A pseudospin-9/2 Bose gas with collision energies 5, 6, 0, 7, 1: bounds for all particle numbers

N bosons share the 10 states of a pseudospin f = 9/2, such as the lowest Landau level of a sphere with 9 vortices. With n_F the number of pairs of total spin F = 1, 3, 5, 7, 9,
H = 5 n₁ + 6 n₃ + 7 n₇ + n₉.
Bound the ground-state energy E_N for every N, and the energy per pair e = lim 2E_N/N².

After allowing for any numerical error, bounds are rounded outwards (lower ones down, upper ones up). Gaps and percentages come from the printed numbers.

The energy per pair is linear in the fractions x_F of pairs with each F, and any condensate bounds it from above. In one Zeeman state the x_F are squared Clebsch–Gordan coefficients, and the energies are about 1 for |9/2⟩, 3.824 for |7/2⟩, 2.197 for |5/2⟩, 3.230 for |3/2⟩ and 3.303 for |1/2⟩. The lowest has x = (0, 0, 0, 0, 1). Among all superpositions of two Zeeman states, the following have the two lowest interior minima. The state √p |7/2⟩ + √(1 − p) |3/2⟩ has (65/17) p² + (604/187) (1 − p)² + (1302/1105) p(1 − p), which is at most 2.043 at p = 0.449. The state √p |3/2⟩ + √(1 − p) |1/2⟩ has at most (604/187) p² + 3.3034 (1 − p)² + 4.7035 p(1 − p), which is at most 2.809 at p = 13/25. A search over all 10 amplitudes finds nothing below the best of these, so e ≤ 1.000, with x ≈ (0, 0, 0, 0, 1.000).

For k = 1, …, 9, the rank-k multipole's square, N + 2 Σ R_k(F) n_F with the 6j symbol R_k(F) = 10{9/2 9/2 F; 9/2 9/2 k}, isn't negative. So G_k = Σ R_k(F) x_F ≥ −1/(N − 1), which tends to 0. Minimizing over the x_F under such conditions bounds e from below. Start from e ≥ 0 at x₅ = 1, and each time impose the violated one that gains most.
1. G₅ = (−338 x₁ + 387 x₃ − 339 x₅ + 376 x₇ + 36 x₉)/858 is −0.395 there. Imposing G₅ ≥ 0 gives e ≥ 0.904, at x₅ = 12/125 and x₉ = 113/125. In its place, G₂ (which was −0.29) would give 0.345, G₁ (which was −0.39) would give 0.325 and G₄ (which was −0.020) would give 0.136.
All 9 now hold. As Σ x_F = 1,
5 x₁ + 6 x₃ + 7 x₇ + x₉ = 113/125 + (286/125) G₅ + (1874/375) x₁ + (508/125) x₃ + (382/75) x₇,
so for every N, (113/125) N(N − 1) − (286/125) N ≤ 2E_N ≤ N(N − 1).

Unrounded, the best condensate has, for k ≤ 8, G₁ ≈ 0.82, G₂ ≈ 0.55, G₃ ≈ 0.29, G₄ ≈ 0.13, G₅ ≈ 0.042, G₆ ≈ 0.010, G₇ ≈ 0.0019, G₈ ≈ 0.00021. Its excess of 0.096 over 0.904 comes from the certificate's terms (multiplier times value in the unrounded state), led by (286/125)·0.0420 for G₅ (100%).

Any q of the bosons have at least the q-particle ground energy, so that energy per pair also bounds e. It can be taken for the plain H, or after subtracting the best multiples of the G_k.
q | levels | e ≥, plain | e ≥, with G_k | gap | time
2 | 5 | 0.000 | 0.904 | 4.2% | <1 ms
3 | 15 | 0.930 | 0.986 | 0.61% | 50 ms
4 | 43 | 0.999 | 0.999 | 0.044% | 50 ms
6 | 227 | 0.999 | 0.999 | 0.044% | 0.1 s
8 | 910 | 0.999 | 0.999 | 0.044% | 0.9 s
Gaps are shares of 181/55 − 1.000, the gain over the mean pair energy. So 0.999 ≤ e ≤ 1.000, with the lower bound from the row q = 4, whose own certificate isn't printed.

At finite N, the bounds on E_N are:
N | ≥ (same certificate) | ≥ (linear program at this N) | ≤ (diagonalization) | ≤ (condensate)
5 | 3.3 | 3.3 | 10.0 | 10.0
6 | 6.6 | 6.6 | 15.0 | 15.0
8 | 16.1 | 16.1 | 28.0 | 28.0
9 | 22.2 | 22.2 | 36.0 | 36.0
12 | 45.9 | 45.9 | 66.0 | 66.0